Ground-state bootstrap of a pair of quartic oscillators

On the whole of ℝ², with ħ = 1, H = ½(p_x² + p_y²) + V and
  V = (x² + y²) + 0.25(x⁴ + y⁴) − 0.5xy − 0.5(x + y).
Bound the ground energy E₀ on both sides.

Bounds, including derived ones, are rounded outwards (lower ones down, upper ones up). Widths, growth factors and percentages come from the printed numbers, and keep two significant digits.

Expanded, V = 0.25x⁴ + 0.25y⁴ + x² − 0.5xy + y² − 0.5x − 0.5y. The ground state is invariant under (x, y) → (y, x). The partial derivatives of V are
  V_x = x³ + 2x − 0.5y − 0.5
  V_y = y³ − 0.5x + 2y − 0.5
Stationarity, ⟨[H, O]⟩ = 0, gives
  O = xp_x: ⟨p_x²⟩ = ⟨x⁴⟩ + 2⟨x²⟩ − 0.5⟨xy⟩ − 0.5⟨x⟩
  O = p_x: ⟨x³⟩ + 2⟨x⟩ − 0.5⟨y⟩ − 0.5 = 0
So E₀ = ⟨ε⟩, with ε = 0.75x⁴ + 0.75y⁴ + 2x² − xy + 2y² − 0.75x − 0.75y.

Every state has ⟨O†O⟩ ≥ 0, and the ground state also has ⟨O†[H, O]⟩ ≥ 0, as O cannot lower its energy. For O = ∂_x + W, with a polynomial W, these are ⟨P⟩ ≥ 0 and ⟨N⟩ ≥ 0, where
  P = xV_x + W² − W_x, N = ½V_xx − 2WV_x + 0.5|∇W|², and likewise in the other variables.

From below:
  O = ∂_x − 0.32 + 1.5x − 0.17y + 0.13x² + 0.01y²: P₁ = 1.0169x⁴ + 0.0026x²y² + 0.0001y⁴ + 0.39x³ − 0.0442x²y + 0.03xy² − 0.0034y³ + 4.1668x² − 1.01xy + 0.0225y² − 1.72x + 0.1088y − 1.3976
  O = ∂_y − 0.32 − 0.17x + 1.5y + 0.01x² + 0.13y²: P₂ = 0.0001x⁴ + 0.0026x²y² + 1.0169y⁴ − 0.0034x³ + 0.03x²y − 0.0442xy² + 0.39y³ + 0.0225x² − 1.01xy + 4.1668y² + 0.1088x − 1.72y − 1.3976
  ε − 0.5P₁ − 0.5P₂ = 0.2415x⁴ − 0.0026x²y² + 0.2415y⁴ − 0.1933x³ + 0.0071x²y + 0.0071xy² − 0.1933y³ − 0.09465x² + 0.01xy − 0.09465y² + 0.0556x + 0.0556y + 1.3976
This equals 1.353 + vᵀGv, where the positive pivots of G's Gaussian elimination show that it is a sum of squares:
  v = (y², x², y, x, 1), G = [0.2415, −0.0013, −0.09665, 0.00355, −0.071; −0.0013, 0.2415, 0.00355, −0.09665, −0.071; −0.09665, 0.00355, 0.04735, 0.005, 0.0278; 0.00355, −0.09665, 0.005, 0.04735, 0.0278; −0.071, −0.071, 0.0278, 0.0278, 0.0446], pivots ≈ 0.24, 0.24, 0.0086, 0.0019, 0.0026
Hence E₀ ≥ 1.353.

From above:
  O = ∂_x + 1.8x: N₃ = −3.6x⁴ − 5.7x² + 1.8xy + 1.8x + 2.62
  O = ∂_y + 1.8y: N₄ = −3.6y⁴ + 1.8xy − 5.7y² + 1.8y + 2.62
  −ε − 0.3N₃ − 0.3N₄ − 0.1V_x − 0.1V_y = 0.33x⁴ + 0.33y⁴ − 0.1x³ − 0.1y³ − 0.29x² − 0.08xy − 0.29y² + 0.06x + 0.06y − 1.472
This equals −1.66 + vᵀGv:
  v = (y², x², y, x, 1), G = [0.33, 0, −0.05, 0, −0.172; 0, 0.33, 0, −0.05, −0.172; −0.05, 0, 0.054, −0.04, 0.03; 0, −0.05, −0.04, 0.054, 0.03; −0.172, −0.172, 0.03, 0.03, 0.188], pivots ≈ 0.33, 0.33, 0.046, 0.012, 0.0039
Hence E₀ ≤ 1.66.

Give weight 1 to x and y and weight 2 to each momentum. Both conditions, for all O up to a total weight, and stationarity, for products of two such O, form a semidefinite program in the moments. Its least and greatest ⟨H⟩ bound E₀, and its duals are checked exactly. The width between the bounds is relative to the zero-point energy, E₀ − min V ≈ 1.61.

constraints | free moments | lower | upper | width | seconds
⟨V⟩ with position moments only | 8 | −0.1613 | none | — | 0.01
weight 2, without ⟨O†[H, O]⟩ ≥ 0 | 7 | 1.363 | none | — | 0.02
weight 2 (8 operators) | 10 | 1.363 | 1.59 | 0.14 | 0.03
weight 3 (16 operators) | 20 | 1.45255 | 1.4568 | 0.0026 | 0.07
weight 4 (30 operators) | 30 | 1.45294102 | 1.452962 | 1.3×10⁻⁵ | 0.2
weight 5 (50 operators) | 48 | 1.45294164 | 1.45294165 | 6.2×10⁻⁹ | 0.8

Trial states give E₀ ≤ 1.4592 (Hartree product) and E₀ ≤ 1.45294165 (44 oscillator states a variable). The bootstrap's upper bound passes the first at weight 3.

With constraints left out at weight 3, each bound's distance from the opposite end of the best interval, [1.45294164, 1.45294165], grows by the factor in brackets:

restriction | lower | upper
momenta appear in no product | 1.4510 (×5.0) | 1.58 (×33)
no O above weight 2 mixes variables | 1.45249 (×1.2) | 1.4570 (×1.1)
⟨O†O⟩ only without momenta | 0.74 (×1800) | 1.57 (×30)
⟨O†[H, O]⟩ ≥ 0 only to weight 2, stationarity kept | 1.363 (×230) | 1.59 (×36)
⟨O†O⟩ only to weight 2 | 1.363 (×230) | 1.59 (×36)

The same constraints bound other means. The further columns are uncertified.

mean of | certified at weight 3 | a loose optimum at weight 2, without ⟨O†[H, O]⟩ ≥ 0 | Hartree product state
x | [0.2095, 0.2115] | 0.20 | 0.21
x² | [0.3368, 0.3392] | 0.36 | 0.34
xy | [0.0685, 0.0702] | 0.073 | 0.044
x⁴ | [0.3209, 0.3286] | 0.18 | 0.32
p_x² | [0.8590, 0.8628] | 0.78 | 0.86

The covariance of x and y is in [0.0237, 0.0264], so they are correlated. O = x − y − 0.04x² + 0.04y² − 0.04x³ − 0.01x²y + 0.01xy² + 0.04y³ has zero mean, ⟨O[H, O]⟩ ≤ 0.9002 and ⟨O²⟩ ≥ 0.4816, so E₁ − E₀ ≤ 1.870 (diagonalization gives 1.560). A Gaussian with variances 0.29 and 0.29, centred at (0.21, 0.21), gives E₀ ≤ 1.4638, above the best upper bound by 0.67% of the zero-point energy.